Bound states of a network with eight attractive vertices and four leads

The wires are AB, AJ, BC, DE, DF, EH, HI of length 1; CD, FG, HJ of length 2. Half-infinite leads start at B, G, I and J. A continuous ψ has the energy ∫ψ′² + Σαψ(vertex)², with α = −3/2 at A, D and G; α = −1 at C, E and I; α = −1/2 at F and H; α = 0 at B and J. Count the levels λ = −κ² below the continuum, and bound them.

Bounds on λ and κ are rounded outwards (lower ones down, upper ones up), and for the supersolution κ coth κℓ is rounded down and κ/sinh κℓ up. Percentages and factors come from the printed bounds, and are rounded up.

For given vertex values, named after the vertices, the least energy is approached with ψ linear on the wires and nearly constant on the leads:

A²/2 + 2B² + C²/2 + D² + E² + F² − G² + 2H² + 3J²/2 − 2AB − 2AJ − 2BC − CD − 2DE − 2DF − 2EH − FG − 2HI − HJ
= −(G + F/2)² + (5/4)(F − 4D/5)² + (1/2)(A − 2B − 2J)² + (1/2)(C − 2B − D)² − 2(B + D/2 + J)² + (1/5)(D − 5E + 5J)² − 4(E + H/4 − 5J/4)² + (11/4)(J − 7H/11)² + (25/22)(H − 22I/25)² − (22/25)I².

With four negative squares, there are exactly four negative levels.

Cutting every wire at its midpoint lowers all levels, and forcing ψ = 0 at a vertex's neighbours raises the lowest. Either way, each attractive vertex is left at the centre of a star, whose κ solves one equation.

vertex | cut star | pinned star
A | κ[2 tanh(κ/2)] = 3/2, κ ≤ 1.307 | unbound: Σ1/ℓ = 2 ≥ 3/2
C | κ[tanh(κ/2) + tanh(κ)] = 1, κ ≤ 0.888 | unbound: Σ1/ℓ = 3/2 ≥ 1
D | κ[2 tanh(κ/2) + tanh(κ)] = 3/2, κ ≤ 0.935 | unbound: Σ1/ℓ = 5/2 ≥ 3/2
E | κ[2 tanh(κ/2)] = 1, κ ≤ 1.044 | unbound: Σ1/ℓ = 2 ≥ 1
F | κ[tanh(κ/2) + tanh(κ)] = 1/2, κ ≤ 0.602 | unbound: Σ1/ℓ = 3/2 ≥ 1/2
G | κ[1 + tanh(κ)] = 3/2, κ ≤ 0.88 | κ[1 + coth(2κ)] = 3/2, κ ≥ 0.705
H | κ[2 tanh(κ/2) + tanh(κ)] = 1/2, κ ≤ 0.514 | unbound: Σ1/ℓ = 5/2 ≥ 1/2
I | κ[1 + tanh(κ/2)] = 1, κ ≤ 0.739 | unbound: Σ1/ℓ = 1 ≥ 1

So −1.71 ≤ λ₁ ≤ −0.497.

For given vertex values, the least energy plus κ²∫ψ² is a quadratic form. Its matrix Q has the diagonal α + κ×(leads) + Σκ coth κℓ and the off-diagonals −κ/sinh κℓ. At κ = 0.82, (κ coth κℓ, κ/sinh κℓ) is (1.214, 0.897) for ℓ = 1; (0.884, 0.331) for ℓ = 2. Rounded down and applied to (19, 11, 20, 36, 33, 31, 51, 16, 14, 8), Q gives

A: 0.928×19 − 0.897×(11 + 8) = 0.589
B: 3.248×11 − 0.897×(19 + 20) = 0.745
C: 1.098×20 − 0.897×11 − 0.331×36 = 0.177
D: 1.812×36 − 0.331×20 − 0.897×(33 + 31) = 1.204
E: 1.428×33 − 0.897×(36 + 16) = 0.48
F: 1.598×31 − 0.897×36 − 0.331×51 = 0.365
G: 0.204×51 − 0.331×31 = 0.143
H: 2.812×16 − 0.897×(33 + 14) − 0.331×8 = 0.185
I: 1.034×14 − 0.897×16 = 0.124
J: 2.918×8 − 0.897×19 − 0.331×16 = 1.005

Such a positive vector with no negative row (a supersolution) makes Q positive semidefinite, so λ₁ ≥ −0.6724. In general Q has one negative pivot for each level below −κ². Take the pivots from A to J.

At κ = 0.812 they are 0.921, 2.36, 0.746, 1.65, 0.933, 0.844, 0.058, 1.08, 0.276, 0.087, and at 0.811 the negative one is J's −0.29, so −0.6594 ≤ λ₁ ≤ −0.6577.
At κ = 0.714 they are 0.829, 2.02, 0.547, 1.39, 0.720, 0.340, −0.373, 1.53, 0.324, 0.023, and at 0.713 the negative ones are G's −0.38 and J's −0.027, so −0.5098 ≤ λ₂ ≤ −0.5083.
At κ = 0.593 they are 0.729, 1.60, 0.273, 0.860, 0.193, −5.25, −0.162, 3.62, 0.461, 0.021, and at 0.592 the negative ones are F's −5.7, G's −0.17 and J's −0.0056, so −0.3517 ≤ λ₃ ≤ −0.3504.
At κ = 0.388 they are 0.599, 0.900, −0.411, 1.70, 0.538, 0.0012, −172, −2.15, 0.879, 0.033, and at 0.387 the negative ones are C's −0.42, F's −0.0095, H's −2.3 and J's −0.0044, so −0.15055 ≤ λ₄ ≤ −0.14976.

Against those upper bounds, κ² of the deepest cut stars overstates the binding energies by at most a factor of 2.6, a factor of 2.2, a factor of 2.5 and a factor of 5.3, and the supersolution, with κ set just above the numerical ground state's, overstates the first by at most 2.3%.

With R the inverse of the zero-energy form's matrix, changing one α by −1/Rᵥᵥ makes that form singular, and a level passes through zero.

vertex | α | Rᵥᵥ | the count becomes
A | −3/2 | −15/22 | 3 for α ≥ −1/30 ≈ −0.0333
B | 0 | 13/88 | 5 for α < −88/13 ≈ −6.77
C | −1 | 16/11 | 5 for α < −27/16 ≈ −1.69
D | −3/2 | −15/22 | 3 for α ≥ −1/30 ≈ −0.0333
E | −1 | 7/22 | 5 for α < −29/7 ≈ −4.14
F | −1/2 | 4/11 | 5 for α < −13/4
G | −3/2 | −10/11 | 3 for α ≥ −2/5
H | −1/2 | 0 | 4 for every α
I | −1 | −25/22 | 3 for α ≥ −3/25 ≈ −0.120
J | 0 | 4/11 | 5 for α < −11/4